Do the singlet and triplet cross? One C–N σ bond and two unpaired electrons of triplet N-methylformamide with its N–C3 bond stretched to 1.65 Å, and a second shape

Triplet N-methylformamide (C₂H₅NO, SMILES CNC=O, with its heavy atoms numbered from the left), with its N–C3 bond stretched from 1.42 to 1.65 Å. Bond lengths in Å: C1–N 1.45. We keep 4 electrons in 4 localized ROHF/cc-pVDZ orbitals of the triplet, and freeze the other 28. Filled in the mean field: 1 = σ(C1–N). Half filled: 2 = p(O), 3 = sp(C3). Empty: 4 = σ*(C1–N).
H = Σ h_pq E_pq + ½ Σ (pq|rs) (E_pq E_rs − δ_qr E_ps), where E_pq = a†_p↑ a_q↑ + a†_p↓ a_q↓. It is defined by these rounded integrals, in millihartree, with h_pq = h_qp and (pq|rs) = (qp|rs) = (rs|pq). Any others are small, and are set to zero.
h11 = −2050, h22 = −1387, h33 = −1225, h44 = −974, h12 = −9, h13 = 3, h14 = 118, h23 = 36, h34 = −17
(11|11) = 755, (11|22) = 203, (11|33) = 251, (11|44) = 667, (22|22) = 736, (22|33) = 367, (22|44) = 194, (33|33) = 559, (33|44) = 240, (44|44) = 655
(12|12) = 2, (13|13) = 9, (14|14) = 162, (23|23) = 6, (24|24) = 1, (34|34) = 7
(11|12) = −7, (11|13) = 40, (11|14) = −68, (11|23) = −10, (11|24) = −4, (11|34) = 21, (22|12) = 12, (22|13) = −13, (22|14) = −17, (22|23) = 5, (22|24) = 4, (22|34) = −16, (33|12) = 5, (33|13) = −29, (33|14) = −31, (33|24) = 4, (33|34) = −29, (44|12) = −8, (44|13) = 37, (44|14) = −28, (44|23) = −10, (44|24) = −3, (44|34) = 23
(12|13) = −3, (12|14) = −4, (12|24) = −1, (12|34) = −1, (13|14) = 10, (13|34) = 5, (14|23) = 3, (14|24) = −6, (14|34) = 19, (24|34) = −2

H′ is for the same electrons at another shape. Triplet N-methylformamide (C₂H₅NO, SMILES CNC=O, with its heavy atoms numbered from the left), with its N–C3 bond stretched from 1.42 to 1.95 Å. Bond lengths in Å: C1–N 1.45. The orbitals are named as before.
H′ has the same form, plus the constant 14 for the change in the energy of the nuclei and frozen electrons:
h11 = −2041, h22 = −1346, h33 = −1204, h44 = −963, h12 = −8, h13 = 4, h14 = 120, h23 = 62, h24 = −2, h34 = −14
(11|11) = 758, (11|22) = 201, (11|33) = 243, (11|44) = 667, (22|22) = 692, (22|33) = 354, (22|44) = 190, (33|33) = 542, (33|44) = 231, (44|44) = 654
(12|12) = 4, (13|13) = 8, (14|14) = 160, (23|23) = 9, (24|24) = 2, (34|34) = 7
(11|12) = −6, (11|13) = 25, (11|14) = −69, (11|23) = −27, (11|24) = −5, (11|34) = 18, (22|12) = 8, (22|13) = −10, (22|14) = −19, (22|23) = 19, (22|24) = 4, (22|34) = −12, (33|12) = 6, (33|13) = −20, (33|14) = −31, (33|23) = 11, (33|24) = 3, (33|34) = −22, (44|12) = −9, (44|13) = 27, (44|14) = −26, (44|23) = −24, (44|24) = −4, (44|34) = 18
(12|13) = −5, (12|14) = −6, (12|24) = −1, (13|14) = 11, (13|23) = −1, (13|24) = 1, (13|34) = 1, (14|23) = 7, (14|24) = −8, (14|34) = 17, (23|34) = −1, (24|34) = −3

Do the lowest singlet and triplet levels change places between the two shapes? Prove the answer. The answer is for these Hamiltonians, not the real molecule. The exact low levels and their states were computed first, by diagonalization. No proof relies on them, but they were used to pose the problem, and help to choose where to start, which bounds to try or keep and when to stop. A ket such as |2ud0⟩ is the normalized, spin-adapted configuration with those occupations n1, n2, …, where u and d are single electrons that raise and lower the running spin by ½ (Condon–Shortley phases, creators in orbital order). Numbers are shown rounded, so 0.00 need not be exactly zero, and bounds are rounded outwards. Any number whose inputs aren't all shown comes from unrounded values, and a list of the lowest or largest may stop within a tie.

Setting up
¹E₁ ≤ ¹E₂ ≤ … are the levels of H on the 20 singlet configurations of 4 electrons.
Measure energies from ⟨2ud0|H|2ud0⟩ = 2h11 + h22 + h33 + (11|11) + 2(11|22) + 2(11|33) + (22|33) − (12|12) − (13|13) + (23|23) = −2·2050 − 1387 − 1225 + 755 + 2·203 + 2·251 + 367 − 2 − 9 + 6 = −4687. The mean field of |2ud0⟩, F_pq = h_pq + Σ_r n_r [(pq|rr) − ½(pr|rq)], has F11 = −846.5, F22 = −251, F33 = −88.5, F44 = 628, F13 = 15.5, F23 = 21.5 and F34 = −15.5, with the rest at most 5 in size.
The lowest diagonal energies:
  |2ud0⟩ at 0
  ⟨2200|H|2200⟩ = F22 − F33 + ½(22|22) + ½(33|33) − (22|33) − (23|23) = −251 + 88.5 + ½·736 + ½·559 − 367 − 6 = 112 (sp(C3) → p(O))
  |2020⟩ at 437
³E₁ ≤ ³E₂ ≤ … are the levels of H on the 15 triplet configurations of 4 electrons.
The lowest diagonal energies:
  ⟨2uu0|H|2uu0⟩ = −2(23|23) = −2·6 = −12
  |u2u0⟩ at 748, |2u0u⟩ at 750
¹E′₁ ≤ ¹E′₂ ≤ … are the levels of H′ on the 20 singlet configurations of 4 electrons. In the working for a level of H′, every H and integral refers to H′. The mean field of |2ud0⟩ in H′ has F11 = −845, F22 = −252.5, F33 = −105.5, F44 = 627.5, F13 = 9, F23 = 28 and F34 = −12, with the rest at most 3.5 in size.
The lowest diagonal energies:
  |2ud0⟩ at 66
  ⟨2200|H′|2200⟩ = 66 + F22 − F33 + ½(22|22) + ½(33|33) − (22|33) − (23|23) = 66 − 252.5 + 105.5 + ½·692 + ½·542 − 354 − 9 = 173 (sp(C3) → p(O))
  |2020⟩ at 467, |u2d0⟩ at 804, |ud20⟩ at 830
³E′₁ ≤ ³E′₂ ≤ … are the levels of H′ on the 15 triplet configurations of 4 electrons.
The lowest diagonal energies:
  ⟨2uu0|H′|2uu0⟩ = 66 − 2(23|23) = 66 − 2·9 = 48
  |u2u0⟩ at 788, |uu20⟩ at 822, |2u0u⟩ at 828

Second-order estimates
A configuration with coupling r that lies Δ higher should lower a state by the gain √(Δ²/4 + r²) − Δ/2 ≈ r²/Δ. Summed gains steer the work but prove nothing:
  ¹E₁ from |2ud0⟩: 0 − 12.9 for |0ud2⟩ (r = 162, Δ = 2015) − 9.5 for |2200⟩ (r = 34, Δ = 112) − 2.1 for the rest = −24.5
  ³E₁ from |2uu0⟩: −12 − 13 for |0uu2⟩ (r = 162, Δ = 2015) − 0.21 for |uu02⟩ (r = 19, Δ = 1729) − 0.12 for the rest = −25
  ¹E′₁ from |2ud0⟩: 66 − 16.6 for |2200⟩ (r = 45.3, Δ = 107) − 13 for |0ud2⟩ (r = 160, Δ = 2009) − 3.5 for the rest = 33
  ³E′₁ from |2uu0⟩: 48 − 13 for |0uu2⟩ (r = 160, Δ = 2009) − 0.17 for |uu02⟩ (r = 17, Δ = 1743) − 0.13 for the rest = 35

So try to prove ³E₁ − ¹E₁ < 0, which takes an upper bound on ³E₁ and a lower bound on ¹E₁.

A trial state for ³E₁
Let ψ be the normalized lowest state in a trial space of selected configurations, with the mean μ (an upper bound), the residual r = (H − μ)ψ and the variance σ² = |r|². Select |2uu0⟩. Then μ = −12.0 and σ² = 26800. Each addition cancels its share of σ², but brings new residuals.
Candidates to add:
  |0uu2⟩ (σ² → σ*²): r = 162, Δ = 2015, gain 13, share 98%
Add it. Then μ = −24.9 and σ² = 811.
Candidates to add:
  |uudu⟩: r = −0.997·5.3 − 0.080·22 = −7.0, Δ = 865, gain 0.057, share 6%
  |uu02⟩ (σ sp(C3) → σ*²): r = 0.9968·19 + 0.0796·45 = 22.52, Δ = 1742, gain 0.29, share 63%
  |u0u2⟩: r = 0.997·6 + 0.080·14 = 7.1, Δ = 2031, gain 0.025, share 6%
  |0u2u⟩ (σ² → sp(C3) σ*): r = −0.997·10 − 0.0796·39 = −13.07, Δ = 1854, gain 0.092, share 21%
This step's goal is to bring the upper bound on ³E₁ below −25.3. Steps of one configuration were tried first, but the best falls short of that. Add |uu02⟩ and |0u2u⟩, the best two of these for μ. Then μ = −25.3 and σ² = 129.

A lower bound on ¹E₁
Gershgorin's theorem, with positive weights w, comes from a square (w_g c_f ± w_f c_g)² in the amplitudes of each two coupled configurations. Outside a chosen model space, it puts H above the diagonal matrix G_f = H_ff − R_f/w_f, with R_f = Σ |H_fg| w_g over the others outside. If the model space has m configurations, then by min-max level m + 1 is at least the lowest row G_f.
Take an empty model space. Equal weights give:
  |2ud0⟩: 0 − (162 to |0ud2⟩ + 34 to |2200⟩ + 27 to |2020⟩ + 72 to 13 others) = −295
  |2200⟩: 112 − (162 to |0202⟩ + 34 to |2ud0⟩ + 24 to |u2d0⟩ + 71 to 8 others) = −179
The other 18 rows are at least 138. So ¹E₁ ≥ −295. No weights can lift every row above a configuration's second-order energy, the lowest root of t = H_ff − Σ H_fg²/(H_gg − t), since each neighbour g needs w_g ≥ |H_fg| w_f/(H_gg − t). The lowest root, for |2ud0⟩, is t = 0 − 162²/(2015 − t) − 34²/(112 − t) − 27²/(437 − t) − … = −23. Weights of up to 60 were tried, but can't lift every row above −25.

Now ³E₁ − ¹E₁ ≤ −25.3 + 295 = 269.7. To second order ³E₁ ≈ −25.4 and ¹E₁ ≈ −24, which are 0.1 and 271 from their bounds.

A lower bound on ¹E₂
Bounds on ¹E₂, ¹E₃, ¹E₄ and ¹E₅ were sought with four model spaces from a greedy search, and the one below was picked for a wide gap, favouring fewer states to follow.
Take |2ud0⟩ as the model space. Equal weights give:
  |2200⟩: 112 − (162 to |0202⟩ + 24 to |u2d0⟩ + 24 to |u20d⟩ + 47 to 7 others) = −145
  |2020⟩: 437 − (162 to |0022⟩ + 27 to |u0d2⟩ + 24 to |u02d⟩ + 59 to 8 others) = 165
The other 17 rows are at least 481. So ¹E₂ ≥ −145. The lowest root, for |2200⟩, is t = 112 − 162²/(2130 − t) − 24²/(766 − t) − 24²/(1245 − t) − … = 97. The true limit for weights is 97 (computed), the lowest level outside the model space if every coupling is made negative. To reach a target t, start at w = 1 and keep raising each weight to the first whole number above R_f/(H_ff − t).
Take the target t = 80, which bisection finds to be the highest multiple of 10 that weights of up to 10 reach. One row falls short, needing 257/32 = 8.0 for |2200⟩. The weights settle at 9 for |2200⟩; 1 elsewhere. For example:
  |2200⟩: 112 − (162 to |0202⟩ + 24 to |u2d0⟩ + 71 to 8 others)/9 = 83
So ¹E₂ ≥ 80.

A trial state for ¹E₁
Select |2ud0⟩. Then μ = 0.0 and σ² = 28800. If the first level is E and the second is at least β > μ, then ⟨(H − E)(H − β)⟩ ≥ 0 gives Temple's bound E ≥ μ − σ²/(β − μ), whose last term is the loss. With β = 80, ¹E₁ ≥ 0.0 − 28800/80 = −360. With g = β − μ, Temple's bound should rise by σ²/g − (σ² − r²)/(g + gain) − gain, so the gain itself helps while the variance that is left is above g(g + gain), and hurts after that.
Candidates to add:
  |2200⟩: r = 34, Δ = 112, gain 9.5, rise 42
  |2020⟩: r = 26.9, Δ = 437, gain 1.6, rise 14
  |0ud2⟩: r = 162, Δ = 2015, gain 13, rise 320
This step's goal is to lift the lower bound on ¹E₁ above −19.4. Steps of up to three configurations were tried, but the best of each size falls short of that, so settle for a smaller one. Add |0ud2⟩, the best one of these for the lower bound. Then μ = −12.9 and σ² = 2800. So ¹E₁ ≥ −12.9 − 2800/92.9 = −43.1. Instead, |2200⟩ gives μ = −9.5, σ² = 27540, ¹E₁ ≥ −317.3; |2020⟩ gives μ = −1.65, σ² = 28080, ¹E₁ ≥ −345.6.

Now ³E₁ − ¹E₁ ≤ −25.3 + 43.1 = 17.8. To second order ³E₁ ≈ −25.4 and ¹E₁ ≈ −24, which are 0.1 and 19 from their bounds.

Improving the trial state for ¹E₁
Candidates to add:
  |2200⟩: r = 0.9968·33.94 = 33.83, Δ = 125, gain 8.57, rise 5.25
  |2020⟩ (p(O) → sp(C3)): r = 0.997·26.9 = 26.8, Δ = 450, gain 1.6, rise 6.5
  |uudd⟩: r = −0.07963·52.66 − 0.997·3.674 = −7.856, Δ = 1066, gain 0.058, rise 0.62
  |ud02⟩: r = −0.997·19 − 0.080·45 = −22.5, Δ = 1734, gain 0.29, rise 5.2
  |u0d2⟩: r = 0.997·6 + 0.0796·14 = 7.096, Δ = 2037, gain 0.025, rise 0.525
  |0u2d⟩: r = −0.997·10 − 0.080·39 = −13.1, Δ = 1844, gain 0.093, rise 1.8
This step's goal is to lift the lower bound on ¹E₁ above −23.9. Steps of up to six configurations were tried, but the best of each size falls short of that, so settle for a smaller one. Add all but |2200⟩ and |uudd⟩, the best four of these for the lower bound. Then μ = −14.9 and σ² = 1490. So ¹E₁ ≥ −14.9 − 1490/94.9 = −30.7. Choosing by gain gives μ = −23.2, σ² = 2120, ¹E₁ ≥ −43.8.

Now ³E₁ − ¹E₁ ≤ −25.3 + 30.7 = 5.4. To second order ³E₁ ≈ −25.4 and ¹E₁ ≈ −23.5, which are 0.1 and 7 from their bounds.

Improving the trial state for ¹E₁
The largest |r| are 34 on |2200⟩, 12 on |0022⟩ and 8.0 on |uudd⟩. This step's goal is to lift the lower bound on ¹E₁ above −25.2. Of the cuts on |r| that were tried (30, 20, 10 and 5), take the highest that meets the goal. Add all above 5, and then any whose new residuals are above it, which takes the trial space from six to 13 configurations. Then μ = −24.357 and σ² = 37.1. So ¹E₁ ≥ −24.357 − 37.1/104.4 = −24.713.

Hence ³E₁ − ¹E₁ ≤ −25.3 + 24.713 = −0.587, which is below 0. At the first shape the triplet is lower.

So try to prove ³E′₁ − ¹E′₁ > 0, which takes a lower bound on ³E′₁ and an upper bound on ¹E′₁.

A trial state for ¹E′₁
Select |2ud0⟩. Then μ = 66.0 and σ² = 29800.
Candidates to add:
  |2200⟩: r = 45.3, Δ = 107, gain 17, share 7%
  |2020⟩: r = 34, Δ = 401, gain 2.9, share 4%
  |0ud2⟩ (σ² → σ*²): r = 160, Δ = 2009, gain 13, share 86%
This step's goal is to bring the upper bound on ¹E′₁ below 33.8. Steps of up to three configurations were tried, but the best of each size falls short of that, so settle for a smaller one. Add |2200⟩ and |0ud2⟩, the best two of these for μ. Then μ = 38.23 and σ² = 4870.
The largest |r| are 55 on |0202⟩, 29 on |2020⟩ and 22 on |ud02⟩. Totals above each cut:
  above 20: three configurations, gain 3.6, share 89%
  above 10: five configurations, gain 3.8, share 94%
  above 5: nine configurations, gain 4.0, share 99%
  above 3: 12 configurations, gain 4.0, share 99.6%
This step's goal is to bring the upper bound on ¹E′₁ below 34.4. Of the cuts on |r| that were tried (50, 30, 20, 10 and 5), take the highest that meets the goal. Add all above 10, and then any whose new residuals are above it, which takes the trial space from three to nine configurations. Then μ = 34.3 and σ² = 320.

A lower bound on ³E′₁
Take an empty model space. Equal weights give:
  |2uu0⟩: 48 − (160 to |0uu2⟩ + 17 to |uu02⟩ + 11 to |0u2u⟩ + 22.4 to 9 others) = −162.4
  |u2u0⟩: 788 − (65 to |uu20⟩ + 51 to |02uu⟩ + 31 to |u20u⟩ + 31 to 7 others) = 610
  |uudu⟩: 900.2 − (69.8 to |uuud⟩ + 49.4 to |2u0u⟩ + 44.7 to |uduu⟩ + 168.6 to 11 others) = 568
The other 12 rows are at least 593. So ³E′₁ ≥ −163. The lowest root, for |2uu0⟩, is t = 48 − 160²/(2057 − t) − 17²/(1791 − t) − 11²/(1868 − t) − … = 35. So weights can't show that ³E′₁ ≥ 36.

Now ³E′₁ − ¹E′₁ ≥ −163 − 34.3 = −197.3. To second order ³E′₁ ≈ 35 and ¹E′₁ ≈ 34, which are 198 and 0.3 from their bounds.

A lower bound on ³E′₂
Bounds on ³E′₂, ³E′₃, ³E′₄ and ³E′₅ were sought with four model spaces from a greedy search, and the one below was picked for a wide gap, favouring fewer states to follow.
Take |2uu0⟩ as the model space. Equal weights give:
  |u2u0⟩: 788 − (65 to |uu20⟩ + 51 to |02uu⟩ + 31 to |u20u⟩ + 31 to 7 others) = 610
  |uu20⟩: 822 − (65 to |u2u0⟩ + 39 to |0u2u⟩ + 38 to |uudu⟩ + 85 to 10 others) = 595
  |uudu⟩: 900 − (70 to |uuud⟩ + 49 to |2u0u⟩ + 45 to |uduu⟩ + 168 to 10 others) = 568
The other 11 rows are at least 618. So ³E′₂ ≥ 568. Unequal weights were also tried, and reach 650 (computed), but the simpler bound is kept.

A trial state for ³E′₁
Select |2uu0⟩. Then μ = 48.0 and σ² = 26100. With β = 568, ³E′₁ ≥ 48.0 − 26100/520 = −3.

Now ³E′₁ − ¹E′₁ ≥ −3 − 34.3 = −37.3. To second order ³E′₁ ≈ 35 and ¹E′₁ ≈ 34, which are 38 and 0.3 from their bounds.

Improving the trial state for ³E′₁
Candidates to add:
  |0uu2⟩: r = 160, Δ = 2009, gain 12.7, rise 37
Add it. Then μ = 35.34 and σ² = 696. So ³E′₁ ≥ 35.337 − 696.3/532.7 = 34.02.

Now ³E′₁ − ¹E′₁ ≥ 34.02 − 34.3 = −0.28. To second order ³E′₁ ≈ 34.9 and ¹E′₁ ≈ 34.0, which are 0.9 and 0.3 from their bounds.

Improving the trial state for ³E′₁
The largest |r| are 19 on |uu02⟩, 13 on |0u2u⟩ and 8.8 on |u0u2⟩. Add all above 10, which takes the trial space from two to four configurations. Then μ = 35.026 and σ² = 151. So ³E′₁ ≥ 35.026 − 151/533 = 34.742.

Hence ³E′₁ − ¹E′₁ ≥ 34.742 − 34.3 = 0.442, which is above 0. At the second shape the singlet is lower. So they change places.